Saturation field of competing exchange on a five-coordinated hexagonal net, J = (0.4, 0.4, −1)

Spins 1/2 sit on an infinite five-coordinated hexagonal net. Its 3D cell has six sites (A1 to A6), and A1(1,1,0) is A1 shifted by (1,1,0) cells. Each cell's 15 bonds form three symmetry classes:
class 1, J₁ = 0.4: A1–A1(1,1,0), A2–A2(1,1,0), A3–A3(0,1,0), A4–A4(0,1,0), A5–A5(1,0,0), A6–A6(1,0,0) (making chains)
class 2, J₂ = 0.4: A1–A2, A1–A2(−1,−1,0), A3–A4, A3–A4(0,1,0), A5–A6, A5–A6(1,0,0) (making chains)
class 3, J₃ = −1: A1–A6(0,0,1), A2–A3, A4–A5 (making dimers)
H = Σ J Sᵢ·Sⱼ − h Σ Sᶻᵢ counts each bond once, with ħ = 1. Bound h*, the least h at which the fully polarized state is a ground state.

Bounds are rounded outwards (lower ones down, upper ones up), and a tiny safety margin can shift even round values. Gaps and percentages come from the printed bounds.

Let p₁, p₂, p₃ average the singlet projector Π = 1/4 − S·S by class, and n average ν = 1/2 − Sᶻ. A cell's energy exceeds the polarized state's by −2.4 p₁ − 2.4 p₂ + 3p₃ + 6hn. Since 0 ≤ Πᵢⱼ ≤ νᵢ + νⱼ, and the antiferromagnetic couplings sum to 1.6 at A1, h* ≤ 1.6.

Give a magnon, or one flipped spin, the amplitudes u = 0, 1, 1, 0, 0, 0 on A1, A2, A3, A4, A5, A6, changing sign with each step along the second axis. A bond's Π is then (Δu)²/2, and by class Σ(Δu)² is 2 × 2² = 8, 4 × 1² = 4 and 0. So h* ≥ (0.4 × 8 + 0.4 × 4)/(2 × 2) = 6/5 = 1.2.

Each of these optimized states lies below the polarized one for h under its entry, by interval arithmetic.
state | h* ≥
18 unentangled spins, repeated by (1,2,0) (1,−1,0) (0,0,1), with n = 0.07 | 1.121
one 12-site and one 6-site cluster, repeated by (1,2,0) (1,−1,0) (0,0,1), with n = 0.09 | 1.123
one 12-site and one 6-site cluster joined by four 4-site gates, repeated by (1,2,0) (1,−1,0) (0,0,1), with n = 0.10 | 1.124
A search for compact bound states of two, three or four magnons found none that beats one magnon.

Spread the coefficients of −2.4 p₁ − 2.4 p₂ + 3p₃ + 6hn over a cluster to make an operator W, perhaps with added terms whose weights cancel over equivalent places. If W ≥ 0, then summing its symmetry copies shows that no state lies below the polarized one, so h* ≤ h. Here are six of 50 clusters tried with tuned weights, each the best trade-off of bound and simplicity in its size range, except II, picked as a weaker contrast:
I, a class-3 bond with four of its eight neighbours: A1, A6(0,0,1), A2, A5(0,0,1), A2(−1,−1,0), A5(−1,0,1)
II, a class-1 bond with two of its seven neighbours and two further sites: A1, A1(1,1,0), A6(0,0,1), A6(1,1,1), A5(−1,0,1), A5(1,1,1)
III, a class-1 bond with four of its seven neighbours and two further sites: A1, A1(1,1,0), A2(1,1,0), A2(−1,−1,0), A1(−1,−1,0), A1(2,2,0), A3(1,1,0), A3(−1,−1,0)
IV, a class-3 bond with four of its eight neighbours and four further sites: A1, A6(0,0,1), A2, A5(0,0,1), A2(−1,−1,0), A5(−1,0,1), A3, A4(0,0,1), A3(−1,−1,0), A4(−1,0,1)
V, a class-2 bond with its six neighbours and four further sites: A1, A2, A1(1,1,0), A2(−1,−1,0), A1(−1,−1,0), A2(1,1,0), A3, A6(0,0,1), A1(2,2,0), A2(−2,−2,0), A1(−2,−2,0), A2(2,2,0)
VI, a class-3 bond with its eight neighbours and four further sites: A1, A6(0,0,1), A2, A5(0,0,1), A2(−1,−1,0), A5(−1,0,1), A1(1,1,0), A1(−1,−1,0), A6(1,0,1), A6(−1,0,1), A1(1,0,0), A1(−1,0,0), A6(1,1,1), A6(−1,−1,1)
The table has the best h at which a search by Newton's method certified each, to 0.001, with the number of free weights in brackets.
cluster | sites | equal weights | tuned weights | added pair terms | added three-site terms | gap relative to 1.200 | seconds
I | 6 | 1.501 | 1.251 (1) | none free | none free | 4.3% | 1
II | 6 | 1.956 | 1.601 (2) | none free | none free | 33% | 0.8
III | 8 | 2.245 | 1.251 (5) | 1.251 (13) | 1.251 (28) | 4.3% | 1
IV | 10 | 2.097 | 1.251 (3) | 1.251 (7) | 1.251 (15) | 4.3% | 1
V | 12 | 1.528 | 1.251 (12) | 1.251 (52) | not run | 4.3% | 2
VI | 14 | 1.996 | 1.251 (6) | 1.251 (20) | not run | 4.3% | 14

At h = 1.26, number the sites of I from 1 to 6 and share out these weights evenly:
Π, class 1, total −2.4: −2.4 over 3–5, 4–6
Π, class 2, total −2.4: −2.4 over 1–3, 1–5, 2–4, 2–6
Π, class 3, total 3: 3 over 1–2
ν, total 7.56: 1.5 over 1, 2; 6.06 over 3, 4, 5, 6
With 1 to 6 flipped spins, W's lowest levels are 0.0016, 0.030, 0.78, 1.5, 4.5, 7.6. Interval Cholesky factorization proves W ≥ 0.0016 outside the polarized state, where it vanishes, so h* ≤ 1.26. The table's 1.251 comes from a separate certificate at that h, with the weights tuned to seven decimals.

The best upper bound is the table's entry for I with tuned weights, whose certificate isn't printed. So 1.200 ≤ h* ≤ 1.251. Cluster I closes 87% of the distance from 1.6 to 1.200. No state tried beats the single magnon's 1.200, but the bounds leave room for one.